Ten spin-polarized electrons on Haldane's sphere at 2l = 44 with Coulomb repulsion

N = 10 spin-polarized electrons share the 45 orbitals of one Landau level on a sphere, a finite shell with l = 22. That is one flux quantum below the value 2l = 5 N − 5 of Laughlin's ν = 1/5 state. With n_m the number of pairs of angular momentum 2l − m (m odd), and Haldane's pseudopotentials V_m as coefficients,
H = 0.4551 n₁ + 0.2877 n₃ + 0.2292 n₅ + 0.1975 n₇ + 0.177 n₉ + 0.1626 n₁₁ + 0.1517 n₁₃ + 0.1433 n₁₅ + 0.1366 n₁₇ + 0.1312 n₁₉ + 0.1267 n₂₁ + 0.1229 n₂₃ + 0.1198 n₂₅ + 0.1171 n₂₇ + 0.1149 n₂₉ + 0.1131 n₃₁ + 0.1115 n₃₃ + 0.1103 n₃₅ + 0.1093 n₃₇ + 0.1086 n₃₉ + 0.1081 n₄₁ + 0.1079 n₄₃.
These are the rounded values for 1/r (in units of e²/εℓ) in the n = 0 Landau level, with r the chord in magnetic lengths ℓ and radius √22. There is no neutralizing background. Bound the ground-state energy E.

Bounds are rounded outwards (lower ones down, upper ones up), and the certificate's constant down. Gaps come from the printed numbers, and the shares of the excess are rounded to sum to 100%.

The 22 numbers n_m ≥ 0 sum to 45. Spread evenly over the pair states they give 8.512, the mean energy of all 3.2×10⁹ states. The occupations 100000000011110000000000000000111100000000001 of the L_z orbitals give E ≤ 7.526. An unrestricted determinant (0.6 s) gives E ≤ 7.274. Gaps to the best upper bound are given as shares of the 1.238 gained below that mean.

Minimizing ⟨H⟩ over mean n_m, under conditions that every state obeys, bounds E from below. The rank-k density multipole has the square G_k = 10 + 2 Σ R_k(m) n_m ≥ 0, where the 6j symbol in R_k(m) = 45(−1)^m{22 22 44−m; 22 22 k} makes it a polynomial in x = (44 − m)(45 − m)/1012 − 1: R₁ = x, R₂ = (3036 x² + 3 x − 1012)/2021.
With G₁ alone, the minimum 6.540 has n₁₃ = 665/61 and n₁₅ ≈ 34.10, where R₁ ≈ −0.020, −0.140 and G₁ = 0. Dually, with rounded multipliers, every V_m ≥ 0.1530 + 0.0697 R₁, and Σ R_k n_m ≥ −5, so E ≥ 45·0.1530 − 5·0.0697 ≥ 6.536.
With G₁ and G₂ alone, the minimum 6.934 has n₉ ≈ 13.85, n₁₁ ≈ 20.50 and n₄₃ ≈ 10.64, where R₂ ≈ −0.410, −0.483, 0.994 and G₁ = G₂ = 0. Dually, again with rounded multipliers, every V_m ≥ 0.1673 + 0.0896 R₁ + 0.0301 R₂, so E ≥ 45·0.1673 − 5·0.1197 ≥ 6.930.
With G₁, …, G₃ alone, the minimum 7.090 has n₇ ≈ 14.01, n₉ ≈ 11.27, n₂₅ ≈ 7.49 and n₂₇ ≈ 12.24, where R₃ ≈ −0.439, −0.334, 0.330, 0.200 and G₁ = G₂ = G₃ = 0.
With G₁, …, G₄ alone, the minimum 7.103 has n₇ ≈ 17.28, n₉ ≈ 6.26, n₂₃ ≈ 16.28, n₂₇ ≈ 2.41 and n₄₁ ≈ 2.76, where R₄ ≈ −0.101, 0.161, −0.350, −0.416, 0.884 and G₁ = G₂ = G₃ = G₄ = 0.
Each row gives the bound, and the multipole that its minimum violates most, both from unrounded n_m.
conditions | E ≥ | gap | worst multipole | time
G_k, k ≤ 1 | 6.540 | 59% | G₂ = −33 | 1 ms
G_k, k ≤ 2 | 6.934 | 27% | G₇ = −27 | 2 ms
G_k, k ≤ 3 | 7.090 | 15% | G₄ = −5.7 | 3 ms
G_k, k ≤ 4 | 7.103 | 14% | G₇ = −8.0 | 4 ms
G_k, k ≤ 5 | 7.103 | 14% | G₇ = −8.0 | 5 ms
G_k, k ≤ 6 | 7.103 | 14% | G₇ = −8.0 | 5 ms
G_k, k ≤ 8 | 7.104 | 14% | G₂₃ = −3.1 | 8 ms
G_k, k ≤ 10 | 7.104 | 14% | G₂₃ = −3.1 | 9 ms
G_k, k ≤ 12 | 7.104 | 14% | G₂₃ = −3.1 | 10 ms
G_k, k ≤ 16 | 7.104 | 14% | G₂₃ = −3.4 | 30 ms
G_k, k ≤ 20 | 7.104 | 14% | G₂₃ = −3.4 | 40 ms
G_k, k ≤ 28 | 7.104 | 14% | all ≥ 0 | 0.4 s
Onsager's choice, subtracting the potential's own multipole expansion, gives 4.302 (gap 240%).

A rounded certificate for the full linear program subtracts
0.0561 G₁ + 0.0288 G₂ + 0.0111 G₃ + 0.0025 G₄ + 0.0002 G₇ + 0.0001 G₈ + 0.0001 G₂₃
from H, leaving the constant −0.98900 and pair energies ≥ 0.17969. So E ≥ 45·0.17969 − 0.98900 ≥ 7.097. The best trial state's excess of 0.177 over that sits, by unrounded values, in G₂ (21%), n₃ (20%), G₃ (15%), G₁ (14%), n₁ (10%) and n₅ (8%), with the other 12% in smaller terms. The unrounded certificate, which isn't printed, proves the stronger 7.104.

For cubic O, O†O + OO† has no three-body part, so it constrains the n_m too. Its positivity for O = a†a†a† (T1: 61 blocks up to 8×8, 0.3 s) leaves the bound as it is. Adding O = a†a†a (T2: 65 blocks up to 22×22, 0.8 s) gives 7.147 (gap 10%). In all, 7.147 ≤ E ≤ 7.274, with the lower bound from the run with T2, whose own certificate isn't printed.

The mean n_m for m ≤ 19 at each optimum, and the structure factor from all the unrounded n_m (uncertified):
m | x | spread evenly | linear program | + T1, T2 | best trial
1 | 0.87 | 3.95 | 0 | 0.00 | 0.13
3 | 0.70 | 3.77 | 0 | 0.00 | 1.58
5 | 0.54 | 3.59 | 0 | 5.49 | 4.75
7 | 0.39 | 3.41 | 17.77 | 7.91 | 6.37
9 | 0.25 | 3.23 | 5.36 | 5.25 | 5.23
11 | 0.11 | 3.05 | 0 | 3.16 | 3.31
13 | −0.02 | 2.86 | 0 | 1.95 | 1.95
15 | −0.14 | 2.68 | 0 | 1.34 | 1.40
17 | −0.25 | 2.50 | 0 | 1.38 | 1.57
19 | −0.36 | 2.32 | 1.94 | 1.73 | 2.10
G_k/10 for k = 1, …, 12, linear program: 0, 0, 0, 0, 2.27, 2.83, 0, 0, 0.57, 1.45, 1.60, 1.77.
+ T1, T2: 0.00, 0.02, 0.08, 0.33, 2.10, 1.55, 0.88, 0.73, 0.75, 0.91, 1.09, 1.12.
Best trial: 0.04, 0.13, 0.24, 0.39, 1.72, 1.49, 0.78, 0.89, 0.93, 1.03, 1.00, 1.02.

Adding ⟨H⟩ ≤ 7.274 and extremizing each quantity proves that every ground state has ⟨n₁⟩ ≤ 0.96, ⟨n₃⟩ ≤ 4.90, 0.67 ≤ ⟨G₅⟩ ≤ 28.78 and G₁ ≤ 2.18. As L(L + 1) = 506 G₁, its angular momentum is L ≤ 32, out of a possible 175.